Local energies of the three-spin Ising chain in a transverse field

Each site n ∈ ℤ has a spin ½, with Pauli matrices Xₙ, Yₙ, Zₙ, and

H = Σₙ [−ZₙZₙ₊₁Zₙ₊₂ − 0.75 Xₙ].

Bound the ground-state energy per site, e, by Barta's inequality with Jastrow functions.

Bounds are rounded outwards (lower ones down, upper ones and ⟨H⟩ up), but a fraction's decimal after ≈ is rounded to the nearest. Gaps come from the printed bounds.

No off-diagonal element in the z basis is positive. The ground state is then nonnegative, so for any ψ > 0, e is an average of the local energy Hψ/ψ per site over configurations, and at least its minimum.

For ψ = 1 the local energy is −1.75 on the repeated pattern ↑, 0.25 on ↓, −0.75 on ↑↓, −0.25 on ↑↑↑↓ and −1.25 on ↑↓↓↓, and a search of all patterns finds nothing lower than −1.75.

For ψ = Πₙ u^((1/2) ZₙZₙ₊₃), lowering Zₙ multiplies ψ by u^(−Zₙ₋₃ − Zₙ₊₃) (with the values before the move).

pattern | local energy | at u = 4/3
↑ | −1 − 0.75u⁻² | −1.4219
↓ | 1 − 0.75u⁻² | 0.5781
↑↓ | −0.75u² | −1.3333
↑↑↑↓ | 0.125 − 0.1875(u⁻² + u²) | −0.3138
↑↓↓↓ | −0.875 − 0.1875(u⁻² + u²) | −1.3138

Each piece of the local energy depends on at most seven consecutive spins, so a configuration is a path through overlapping words, and the lowest is a cycle. The table shows a few, including the lowest from a search of them all, the pattern ↑, so e ≥ −91/64 ≈ −1.4219.

For ψ = Πₙ u^((1/2) ZₙZₙ₊₃) v^((1/2) ZₙZₙ₊₆), lowering Zₙ multiplies ψ by u^(−Zₙ₋₃ − Zₙ₊₃) v^(−Zₙ₋₆ − Zₙ₊₆).

pattern | local energy | at u = 19/14, v = 16/15
↑ | −1 − 0.75u⁻²v⁻² | −1.3579
↓ | 1 − 0.75u⁻²v⁻² | 0.6421
↑↓ | −0.75u²v⁻² | −1.2141
↑↑↑↓ | 0.5 − 0.1875(u⁻²v² + u²v²) − 0.375v⁻² | −0.3383
↑↓↓↓ | −0.5 − 0.1875(u⁻²v² + u²v²) − 0.375v⁻² | −1.3383
↑↓↑↓↑↓↓ | −9/14 − (3/7)v² − (3/28)u²v² | −1.3550

With words of 13 spins, the search finds no cycle below the pattern ↑, so e ≥ −1.3579.

A matrix-product state of bond dimension 16 gives e ≤ −1.100. Each row below optimizes one factor for every product of z components of its type. The factors printed above were simplified, so a row of the same type can do better. A gap is the distance to −1.100 as a fraction of |e| ≈ 1.100.

products | factors | e ≥ | gap | some lowest patterns | ⟨H⟩ in ψ | time
one site | 1 | −1.75 | 59% | ↑, ↑↓↓ | −0.74999 | 0.01 s
pairs, distance ≤ 1 | 2 | −1.75 | 59% | ↑, ↑↓↓ | −0.74999 | 0.01 s
pairs, distance ≤ 2 | 3 | −1.75 | 59% | ↑, ↑↓↓ | −0.74999 | 0.01 s
pairs, distance ≤ 3 | 4 | −1.402 | 27% | ↑, ↑↓, ↑↓↓ | −0.681 | 0.01 s
pairs, distance ≤ 4 | 5 | −1.402 | 27% | ↑, ↑↓, ↑↓↓ | −0.681 | 0.01 s
pairs, distance ≤ 5 | 6 | −1.402 | 27% | ↑, ↑↓, ↑↓↓ | −0.681 | 0.01 s
pairs, distance ≤ 6 | 7 | −1.3577 | 23% | ↑, ↑↓↓, ↑↓↑↓↑↓↓ | not computed | 0.1 s
degree ≤ 4, distance ≤ 4 | 15 | −1.134 | 3.1% | ↑, ↓, ↑↓ | −1.023 | 0.1 s
degree ≤ 4, distance ≤ 5 | 26 | −1.127 | 2.5% | ↑, ↑↓, ↑↓↓ | −1.027 | 0.3 s

So local energies and that state give −1.127 ≤ e ≤ −1.100. The lower bound comes from the optimized factors of the row “degree ≤ 4, distance ≤ 5”, by a separate certificate that is not printed. For comparison, locally translation-invariant density matrices on six spins give e ≥ −1.120 (0.1 s), a gap of 0.020, which is 1.4 times narrower than the 0.027 of local energies. Altogether, with those density matrices, −1.120 ≤ e ≤ −1.100.